Four spin-½ fermions in a triple well, in one dimension

Four spin-½ fermions (ħ = m = 1) move in the continuum on the whole line, in the potential v(x) = −6.5 exp(−(x + 3)²/0.5625) − 6 exp(−x²/0.5625) − 6 exp(−(x − 3)²/0.5625). They have the Rydberg-dressed repulsion w(r) = 1/[1 + (r/2)⁶]. E is the lowest singlet, and E′ the lowest triplet.

Bounds, including those on v and orbital energies, are rounded outwards (lower ones down, upper ones up). Gaps come from the printed numbers.

Cutting the line at ±7 with Neumann conditions can only lower E, and v ≥ −0.001 outside. With one, two, three or four particles out there, their repulsion dropped and the rest bounded as below, the energy is at least −12.228 − 0.001 = −12.229, −8.458 − 2 × 0.001 = −8.460, −4.433 − 3 × 0.001 = −4.436 or −4 × 0.001 = −0.004. So a lower bound for |x| < 7 holds on the whole line, up to −12.229.

Inside the cuts, orbitals 1 to 6 have energies of at least −4.433, −4.035, −4.019, −1.188, −0.999, −0.734. Dropping w gives E ≥ −2 × 4.433 − 2 × 4.035 = −16.936.

A preliminary trial state gives E ≤ −15.53. Bazley's inequality w ≥ P[P(w + c)⁻¹P]⁻¹P − c holds for any projection P and shift c > 0. If P keeps the orbital products with energy under the cutoff −15.53 + 6c, all others stay at or above −15.53, and a finite matrix gives the bound. Projected singly, the pairs in the orbitals (1,1,2,2), even or odd under exchange, would trade means for harmonic means:
pair | number | ⟨w⟩ | 1/⟨1/(w + 0.3)⟩ − 0.3
(1,1) even | 1 | 0.994 | 0.992
(1,2) odd | 3 | 0.067 − 0.0003 ≈ 0.067 | 0.045
(1,2) even | 1 | 0.067 + 0.0003 ≈ 0.067 | 0.045
(2,2) even | 1 | 0.565 | 0.316
First order is about −16.936 + 0.994 + 3 × 0.067 + 0.067 + 0.565 ≈ −15.109. The cutoff −13.73 keeps ten singlets and gives −15.593. The best trial state's main configurations in the first eight orbitals have these uncertified weights.
orbitals | energy | in that matrix's lowest state | in the best trial state
(1,1,2,2) | −2 × 4.433 − 2 × 4.035 = −16.936 | 0.5153 | 0.5171
(1,1,3,3) | −2 × 4.433 − 2 × 4.019 = −16.904 | 0.4830 | 0.4791
(1,1,2,3) | −2 × 4.433 − 4.035 − 4.019 = −16.920 | 0.0005 | 0.0006
(1,1,2,6) | −2 × 4.433 − 4.035 − 0.734 = −13.635 | left out | 0.0005
(1,2,2,4) | −4.433 − 2 × 4.035 − 1.188 = −13.691 | left out | 0.0005
(1,3,3,4) | −4.433 − 2 × 4.019 − 1.188 = −13.659 | left out | 0.0005
(1,1,3,5) | −2 × 4.433 − 4.019 − 0.999 = −13.884 | under 0.0001 | 0.0004
all others | – | 0.0012 | 0.0013

Rayleigh–Ritz with walls at ±7 gives upper bounds, and gaps are relative to w's effect, 1.40.
c | cutoff | Neumann states | lower | upper | gap | time
0.3 | −13.73 | 10 | −15.593 | −15.528 | 4.6% | 60 ms
0.5 | −12.53 | 34 | −15.555 | −15.535 | 1.4% | 70 ms
1 | −9.53 | 146 | −15.5403 | −15.5378 | 0.18% | 0.14 s
1.5 | −6.53 | 516 | −15.53883 | −15.53814 | 0.049% | 0.38 s
2 | −3.53 | 1298 | −15.53844 | −15.53822 | 0.016% | 1.9 s
So −15.53844 ≤ E ≤ −15.53822. Removing particles in turn (the least spin is lowest, by Lieb–Mattis) leaves three particles in [−12.22743, −12.22709], costing 3.31079 to 3.31135, then two particles in [−8.45720, −8.45719], costing 3.76989 to 3.77024, then one particle in [−4.43209, −4.43208], costing 4.02510 to 4.02512.

The same method encloses the other state.
state | bound without w (inside the cuts) | main orbitals and weight | lower | upper | minus E
lowest triplet | −16.920 | (1,1,2,3), over 99% | −15.53860 | −15.53785 | [−0.00038, 0.00059]

Other repulsions give:
w | E | E′ − E (≥ 0 by Lieb–Mattis)
0.1/[1 + (r/2)⁶] | [−16.78094, −16.78091] | [0.00303, 0.00309]
0.25/[1 + (r/2)⁶] | [−16.57114, −16.57105] | [0.00116, 0.00134]
0.5/[1 + (r/2)⁶] | [−16.22520, −16.22494] | [0.00034, 0.00087]
1.5/[1 + (r/2)⁶] | [−14.8581, −14.8569] | [0, 0.0019]